Two electrons in an oblate quantum dot

Two electrons in a trap with frequencies 1, 1 and 1.2 have the relative Hamiltonian H = p² + ¼[x² + y² + 1.44z²] + λ/r on ℝ³, in oscillator units, with λ = 14. E₁ ≤ E₂ ≤ … are its triplet levels that are odd in z, with angular momentum 2 about that axis.

Bounds, including ρ, are rounded outwards (lower ones down, upper ones up). Gaps come from the printed numbers.

At λ = 0, the levels 1.2(i + ½) + (j + 1), with i odd and j = 2, 4, …, begin with 4.8 at (1, 2), 6.8 at (1, 4), 7.2 at (3, 2), 8.8 at (1, 6), 9.2 at (3, 4), 9.6 at (5, 2), 10.8 at (1, 8), 11.2 at (3, 6), 11.6 at (5, 4), 12 at (7, 2) and 12.8 at (1, 10). The tangent 14/r ≥ 21/3.59 − 7r²/3.59³ takes 0.605166 off each squared trap frequency, leaving modes 0.91369 and 0.62836. So E₁ ≥ 9.105 from 5.84958 + 1.5 × 0.91369 + 3 × 0.62836 and E₂ ≥ 10.361 from 5.84958 + 1.5 × 0.91369 + 5 × 0.62836.

Trial functions are rᵏ Y(l, m = 2) exp(−0.275r²), with θ the angle from the z axis and |l| ≤ k ≤ D. H sends rᵏ to [l(l + 1) − k(k + 1)]rᵏ⁻² + λrᵏ⁻¹ + (1.1k + 1.65)rᵏ + (−0.0525 + 0.11 cos²θ)rᵏ⁺², and between l = 3, 5 and 7, cos²θ has diagonal 1/3, 17/39, 103/221 and couplings √(4/99) and √(96/1859).

Levels rise with λ, and if Eₙ₊₁ ≥ ρ, a state with mean η < ρ and variance σ² proves Eₙ ≥ η − σ²/(ρ − η). So start from E₁₁ ≥ 12.8, and raise λ while the Ritz value of E₁₀ (D = 28) stays under that.
λ | Ritz values just below η | η − σ²/(ρ − η) | from here on
2.75 | 10.40, 11.58, 11.94, 12.33 | 12.7473 − (2.3×10⁻¹⁹)/(12.8 − 12.7473) | E₁₀ ≥ 12.747
4 | 10.35, 10.77, 11.92, 12.27 | 12.6613 − (1.5×10⁻¹⁸)/(12.747 − 12.6613) | E₉ ≥ 12.661
5.25 | 10.34, 10.71, 11.13, 12.25 | 12.5984 − (2.5×10⁻¹⁸)/(12.661 − 12.5984) | E₈ ≥ 12.598
6.25 | 9.18, 10.62, 10.99, 11.42 | 12.5075 − (1.3×10⁻¹⁸)/(12.598 − 12.5075) | E₇ ≥ 12.507
9.75 | 9.79, 10.23, 11.56, 11.95 | 12.4098 − (6.1×10⁻²²)/(12.507 − 12.4098) | E₆ ≥ 12.409
11.25 | 8.59, 10.21, 10.67, 11.95 | 12.3519 − (5.3×10⁻²¹)/(12.409 − 12.3519) | E₅ ≥ 12.351
12.5 | 8.96, 10.56, 11.04 | 12.2647 − (1.9×10⁻²⁰)/(12.351 − 12.2647) | E₄ ≥ 12.264

At λ = 14, take ρ = 12.264. On the lowest three Ritz vectors, each negative eigenvalue μ of H − ρ against (H − ρ)² gives one of Lehmann's lower bounds ρ + 1/μ, from E₃ down. E₁'s gap is relative to its Coulomb shift 4.61.
D | functions | E₃ | E₂ | E₁ | σ² for E₁ | gap | time
6 | 6 | [11.16, 11.54] | [10.71, 11.10] | [9.4028, 9.4120] | 0.020 | 0.20% | 8 ms
8 | 12 | [11.450, 11.467] | [10.951, 10.971] | [9.40776, 9.40791] | 0.00039 | 0.0033% | 10 ms
12 | 30 | [11.4641548, 11.4641581] | [10.9647687, 10.9647761] | [9.407841741, 9.407841757] | 4.2×10⁻⁸ | 3.5×10⁻⁷% | 20 ms
For E₁ alone, ρ = 10.361 would have served too. E₁'s trial state has weights 0.9652, 0.0343, 0.0005 in l = 3, 5, 7, and under 0.0001 in each other l.